Onsager's bound for 35 line charges in an anisotropic harmonic trap

35 classical line charges (or point vortices) move in a plane: 25 of kind A (charge q = 1) and 10 of kind B (charge q = 13). A pair at distance r has the energy −qq′ ln r, and the trap gives each particle q(2x² + 3y²)/2. Enclose the lowest energy E₀.

Bounds are rounded outwards (lower ones down, upper ones up). Gaps come from the printed bounds.

Onsager's idea is to smear each charge over a disc of radius a. By Newton's theorem that can only lower the repulsions, and it adds the self-energy q²(1/8 − ½ ln a). The result is a charged fluid, whose energy is convex in its density, so it can't lie below the fluid's equilibrium.

The fluid. A uniform ellipse with charge Q = 155 and semi-axes X, Y has the inner field 2Q(x/X, y/Y)/(X + Y). To cancel the trap it needs X(X + Y) = 155 and Y(X + Y) = 310/3. So (X + Y)² = 775/3, X = 9.6437 and Y = 6.4291. Its energy is Q²[3/8 − ½ ln((X + Y)/2)] = 24025[3/8 − ¼ ln(775/12)] = −16024.413.

Smearing also raises a particle's trap energy by (5/8)qa². The two costs are least at a² = (2/5)q, when the disc has the fluid's density, and then total q²(3/8 − ½ ln a). The table uses the unrounded a.
kind | a | cost each | cost in all
A | 0.6325 | 0.60407 | 15.102
B | 2.2804 | −6.28083 | −62.808
Subtracting (−47.706) gives E₀ ≥ −15976.71.

The best of 300 numerical descents gives −15976.71 ≤ E₀ ≤ −15974.91. Smearing adds 171.5 to each of its second moments Σqx², which the table compares with the fluid's.
axis | fluid's edge | farthest particle | fluid's moment | crystal's | smeared crystal's
x | 9.64 | 9.06 | 3604 | 3426 | 3598
y | 6.43 | 5.87 | 1602 | 1434 | 1606

Overlapping discs account for 7.6% of the gap (uncertified, from unrounded values): 9 AA pairs within 1.26, the closest at 1.02 (0.7%); 42 AB pairs within 2.91, the closest at 2.61 (3.1%) and 13 BB pairs within 4.56, the closest at 4.25 (3.8%). The rest is the smeared crystal's energy above the fluid's. Relative to Σq² = 1715, the gap is 0.10%. Other shapes, each at its best size, do no better:
smearing | lower bound | gap
hollow rings | −16059.6 | 4.9%
Gaussian clouds | −16009.9 | 2.0%
discs of one radius, 2.104 | −16029.8 | 3.2%